Finite-size gap criteria for a 5-state chain with a matrix-product ground state

On an infinite chain with the states |0⟩, |1⟩, |2⟩, |3⟩, |4⟩, Ω has amplitudes ⋯A(s₁)A(s₂)⋯, where
A(0) = [[0,1,0], [0,0,−1], [1,0,0]]
A(1) = [[1,0,0], [0,1,0], [0,0,−1]]
A(2) = [[0,0,1], [−1,0,0], [0,1,0]]
A(3) = [[0,2,0], [0,0,−1], [0,0,0]]
A(4) = [[0,2,0], [0,0,1], [1,0,0]]
In H = Σhᵢ, each h projects 2 adjacent sites on the kernel of their density matrix in Ω. Bound the bulk gap Δ.

All bounds are rounded outwards (lower ones down, upper ones up). The percentage width comes from the printed bounds.

The entries of A(s₁)A(s₂) give the 2-site states that occur in Ω:
(1,1): −|02⟩ + |11⟩ + |20⟩ + |24⟩ − 2|32⟩ − 2|42⟩
(1,2): |01⟩ + |10⟩ + 2|13⟩ + 2|14⟩ + |22⟩ + 2|31⟩ + 2|41⟩
(1,3): −|00⟩ − |03⟩ + |04⟩ + |12⟩ − |21⟩ − 2|30⟩ − 2|33⟩ + 2|34⟩ − 2|40⟩ − 2|43⟩ + 2|44⟩
(2,1): −|00⟩ − |04⟩ − |12⟩ − |21⟩ − |30⟩ − |34⟩ + |40⟩ + |44⟩
(2,2): −|02⟩ + |11⟩ − |20⟩ − 2|23⟩ − 2|24⟩ − |32⟩ + |42⟩
(2,3): |01⟩ − |10⟩ − |13⟩ + |14⟩ − |22⟩ + |31⟩ − |41⟩
(3,1): |01⟩ − |10⟩ − |14⟩ − |22⟩ + |41⟩
(3,2): |00⟩ + 2|03⟩ + 2|04⟩ − |12⟩ + |21⟩ + |40⟩ + 2|43⟩ + 2|44⟩
(3,3): |02⟩ + |11⟩ − |20⟩ − |23⟩ + |24⟩ + |42⟩
They span 9 of 25 dimensions. Products of length 2 span all 3×3 matrices and 3 sites have exactly 9 zero-energy states. So on any longer stretch those differ only by their end indices, and Ω is the infinite chain's only one. The range of h is the orthogonal complement, spanned by these vectors:
|00⟩ − |21⟩; |00⟩ − |12⟩ − |43⟩; |03⟩ − |04⟩ + |34⟩; |00⟩ − |03⟩ − |33⟩ + |40⟩; |00⟩ + |12⟩ − |30⟩ − |34⟩; |03⟩ + |12⟩ + |40⟩ − |43⟩; |30⟩ + |33⟩ − |43⟩ + |44⟩; |00⟩ − |03⟩ − |30⟩ + |33⟩ + |34⟩ + |40⟩
|10⟩ − |22⟩; |13⟩ − |14⟩ + |31⟩ − |41⟩; 2|01⟩ + |10⟩ − |13⟩ + |22⟩ − |31⟩; |01⟩ + 2|13⟩ + |14⟩ − |22⟩ − 2|31⟩ − |41⟩
|23⟩ − |32⟩ + |42⟩; |02⟩ + |11⟩ − |20⟩ + |23⟩ − |24⟩ − |42⟩; 2|02⟩ + |20⟩ − |24⟩ − |32⟩; |02⟩ − 2|11⟩ − |20⟩ − |23⟩ − |32⟩ − |42⟩

H² is H plus anticommutators, and only those of overlapping terms can be negative. Projectors obey {h₁,h₂} ≥ −c(h₁ + h₂), where c² is the largest eigenvalue x < 1 of h₁h₂. Its distinct blocks with such an x above 0:
On the 47 states connected to |000⟩ h₁ and h₂ have ranks 32 and 32; x = 0.679
On the 39 states connected to |001⟩ h₁ and h₂ have ranks 24 and 24; x = 0.772
On the 39 states connected to |002⟩ h₁ and h₂ have ranks 24 and 24; x = 0.800
So c ≤ 0.895: H² ≥ (1 − 2c)H has coefficient −0.79 and fails.

Finite-size criteria. Let εₘ be the least nonzero level of m consecutive terms. Here ε₃ ≥ 0.1205, so for weights wⱼ the translates of (Σwⱼhⱼ)² sum to at least ε₃(Σwⱼ)²H/3, by Cauchy–Schwarz. That sum counts the products of terms n apart with weight qₙ = Σwⱼwⱼ₊ₙ. Compared with q₁H², it lacks only products of commuting terms, which are ≥ 0, and h² = h bounds its excess.
Knabe's flat weights: w = (1, 1, 1), q = (3, 2, 1), so 2H² + H ≥ (3²/3)·0.1205H, which is empty unless ε₃ > 1/3.
Gosset and Mozgunov's j(m + 1 − j): w = (3, 4, 3), q = (34, 24, 9), so 24H² + 10H ≥ (10²/3)·0.1205H, which is empty unless ε₃ > 3/10.

The transfer map E(X) = ΣA(s)XA(s)ᵀ is [[1,9,1], [1,1,3], [2,1,1]] on X₁₁,X₂₂,X₃₃ and [[1,−1,−1], [−1,−1,0], [3,1,−1]] on X₁₂,X₂₃,X₃₁ (likewise transposed). From x²(x − 6)(x² + 3x + 7)(x² + x + 1)² = 0 its top eigenvalue is λ = 6, with left eigenvector L = diag(11, 23, 16) and right R = diag(2, 1, 1). The next in modulus is 2.65e^(±0.69πi), so the correlation length is 1.22.

One site has density matrix [[66,0,0,45,31], [0,61,0,0,0], [0,0,73,0,0], [45,0,0,67,21], [31,0,0,21,99]]/366. A single mode Σₓe^(ikx)(Oₓ − ⟨O⟩)Ω is orthogonal to Ω, so Δ is at most its energy f/S, where f and S are the Fourier sums over all x of ⟨O₀†HOₓ⟩ and of the connected Cₓ = ⟨O₀†Oₓ⟩. Cₓ and S come from unrounded values. The 9 best distinct bounds from the |s⟩⟨t|, with k the best multiple of π/2 or π/3 for each O:
O | ⟨O⟩ | C₀, C₁, C₂ | f | k | S | Δ ≤
|1⟩⟨0| | 0 | 11/61, −11/549, −1/1647 | 0.1814 − 0.04640 cos k | 0 | 0.1400 | 0.965
|1⟩⟨2| | 0 | 73/366, 19/2196, −7/6588 | 0.1896 + 0.006800 cos k | π/3 | 0.2103 | 0.918
|1⟩⟨3| | 0 | 67/366, 7/732, 91/13176 | 0.1968 + 0.006721 cos k | 0 | 0.2133 | 0.955
|2⟩⟨0| | 0 | 11/61, −5/732, −35/4392 | 0.18770 − 0.016690 cos k | π/2 | 0.19575 | 0.959
|2⟩⟨4| | 0 | 33/122, −37/1098, 1/216 | 0.2925 − 0.02736 cos k | π | 0.3510 | 0.912
|4⟩⟨0| | 31/366 | 0.173, −0.0236, −0.0103 | 0.1617 − 0.02037 cos k | 2π/3 | 0.2318 | 0.742
|4⟩⟨1| | 0 | 1/6, −11/2196, −49/13176 | 0.1441 − 0.004457 cos k | π/2 | 0.1743 | 0.827
|4⟩⟨2| | 0 | 73/366, −37/1098, 1/216 | 0.167 − 0.0224 cos k | π | 0.280 | 0.677
|4⟩⟨3| | 7/122 | 0.180, −0.0233, −0.00549 | 0.1538 + 0.007347 cos k | 2π/3 | 0.2273 | 0.661
Optimizing a plane wave of one tensor B that replaces the A's on 1, 2, 3 sites (36, 180, 900 parameters, 6 s) gives Δ ≤ 0.162, 0.138, 0.136 at k = 17π/24.

The lower bounds from each length follow, but no length makes a finite-size criterion positive. A semidefinite program also finds a γ for which H² − γH splits into positive m-term pieces and positive distant products, so Δ ≥ γ.
m | largest matrix | εₘ ≥ | unknowns in the program | γ | seconds
2 | 47 | 0.1055 | 56 | fails (≈ −0.49) | 0.04
3 | 219 | 0.1205 | 2322 | 0.0908 | 5

So 0.0908 ≤ Δ ≤ 0.136, a width of 33% of the upper bound.